The lowest band of a two-dimensional electron in a stepped magnetic field

H = −∂²/∂x² + (−i∂/∂y − A(x))² acts in the continuum plane. The field B = A′ is 1 for x < 0, 2 for 0 < x < 2, 0.5 for 2 < x < 3 and 1 for x > 3, and A(0) = 0. Enclose E, the bottom of the spectrum.

Bounds are rounded outwards (lower ones down, upper ones up), and the least values of G and the parabolas' minima are rounded down. Gaps come from the printed numbers.

Here A = x, 2x, ½x + 3 and x + 1.5 in turn. For ψ = e^(iky)f(x), the potential for f is (A − k)², with lowest level E(k). The commutator of the two velocities gives H ≥ B ≥ 0.5. Keeping some kinetic energy, H ≥ −0.19∂²/∂x² + 0.9B, a potential with steps 0.9, 1.8, 0.45 and 0.9 whose spectrum starts above 0.830.

From above, take f = −5 + 6x − x² on 1 < x < 5, and 0 elsewhere.
x | ∫f² | ∫f′² | ∫Af² | ∫A²f²
1 to 2 | 53/15 | 28/3 | 61/5 | 4484/105
2 to 3 | 203/15 | 4/3 | 3469/60 | 103853/420
3 to 5 | 256/15 | 32/3 | 1312/15 | 47392/105
The best k is ⟨A⟩ ≈ 4.61377, with energy 0.6250 + 21.7185 − 21.2869, so E ≤ 1.057.

At k = 4.7, for any continuous F, expanding ∫(f′ + Ff)² ≥ 0 bounds E(k) by the least of G = F′ − F² + (A − 4.7)².
x | F | G | least
below 0 | −4.7 + x | 1 | 1.000
0 to 0.5 | −4.7 + 1.76x | 1.76 − 2.256x + 0.9024x² | 0.857
0.5 to 1 | −4.76 + 1.88x | 1.3124 − 0.9024x + 0.4656x² | 0.875
1 to 1.5 | −4.72 + 1.84x | 1.6516 − 1.4304x + 0.6144x² | 0.819
1.5 to 2 | −4.54 + 1.72x | 3.1984 − 3.1824x + 1.0416x² | 0.767
2 to 2.5 | −4.06 + 1.48x | −12.1136 + 10.3176x − 1.9404x² | 0.760
2.5 to 3 | −2.16 + 0.72x | −1.0556 + 1.4104x − 0.2684x² | 0.760
3 to 3.5 | −2.52 + 0.84x | 4.7296 − 2.1664x + 0.2944x² | 0.753
3.5 to 4 | −2.66 + 0.88x | 4.0444 − 1.7184x + 0.2256x² | 0.772
4 to 4.5 | −2.66 + 0.88x | 4.0444 − 1.7184x + 0.2256x² | 0.780
above 4.5 | −3.2 + x | 1 | 1.000
So E(4.7) ≥ 0.753, against an uncertified estimate of 0.882. That is weaker than the commutator bound.

Outside −2.5 ≤ k ≤ 7, |A − k| ≥ 2.5 for 0 ≤ x ≤ 3. Any zero of A − k then has 2.5 magnetic lengths of uniform field on each side. Cut out with Neumann ends, that oscillator starts above 0.98|B|, and the potential is higher everywhere else, so E(k) ≥ 0.98. In between, E(k) − k² is a minimum of functions linear in k, so it's concave and lies above its chords. Fine step potentials bound E(k) at each node:
k | E(k) ≥ | parabola below E back to the last node (rounded) | its minimum
−2.5 | 1.000 | – | –
−1.9 | 1.002 | k² + 4.403333k + 5.758333 | 0.910 at −2.20
−1.3 | 1.025 | k² + 3.2383k + 3.5448 | 0.923 at −1.62
−0.8 | 1.092 | k² + 2.2340k + 2.2392 | 0.991 at −1.12
0 | 1.357 | k² + 1.1313k + 1.3570 | 1.037 at −0.57
0.9 | 1.753 | k² − 0.4600k + 1.3570 | 1.304 at 0.23
2 | 1.928 | k² − 2.7409k + 3.4098 | 1.531 at 1.37
3.1 | 1.565 | k² − 5.4300k + 8.7880 | 1.416 at 2.72
3.7 | 1.175 | k² − 7.4500k + 15.0500 | 1.175 at 3.7
4.5 | 0.889 | k² − 8.5575k + 19.1478 | 0.840 at 4.28
5 | 0.901 | k² − 9.4760k + 23.2810 | 0.832 at 4.74
5.5 | 0.959 | k² − 10.3840k + 27.8210 | 0.864 at 5.19
6 | 0.990 | k² − 11.4380k + 33.6180 | 0.911 at 5.72
6.5 | 0.998 | k² − 12.4840k + 39.8940 | 0.931 at 6.24
7 | 0.999 | k² − 13.4980k + 46.4850 | 0.935 at 6.75
The weakest stretch, 4.5 to 5, gives E ≥ 0.832.

Finite elements at k = 4.675 give E ≤ 0.881446. Adding nodes where the bound is weakest, with each E(k) bounded to five places:
nodes | weakest k | lower | gap/max abs(B) | seconds
2 | 2.25 | −22 | 11 | 0.8
4 | −0.35 | −3.7 | 2.3 | 1
7 | 5.98 | −0.05 | 0.47 | 2
11 | 5.46 | 0.69 | 0.096 | 3
16 | 4.28 | 0.840 | 0.021 | 5
22 | 4.68 | 0.88107 | 1.9e-4 | 7
26 | 4.69 | 0.881347 | 5.0e-5 | 8
With 26 nodes, the parabolas stay above the unrounded upper bound outside [4.65, 4.74], so any minimizing k lies there.

At k = 4.675, ⟨x⟩ ≈ 3.08, ⟨(A − k)²⟩ ≈ 0.383 and E″ ≈ 0.48, and the regions hold 2.1e-7, 0.0638, 0.4001 and 0.5360 of the state (uncertified). The band dips at least 0.118 below the bulk Landau level 1.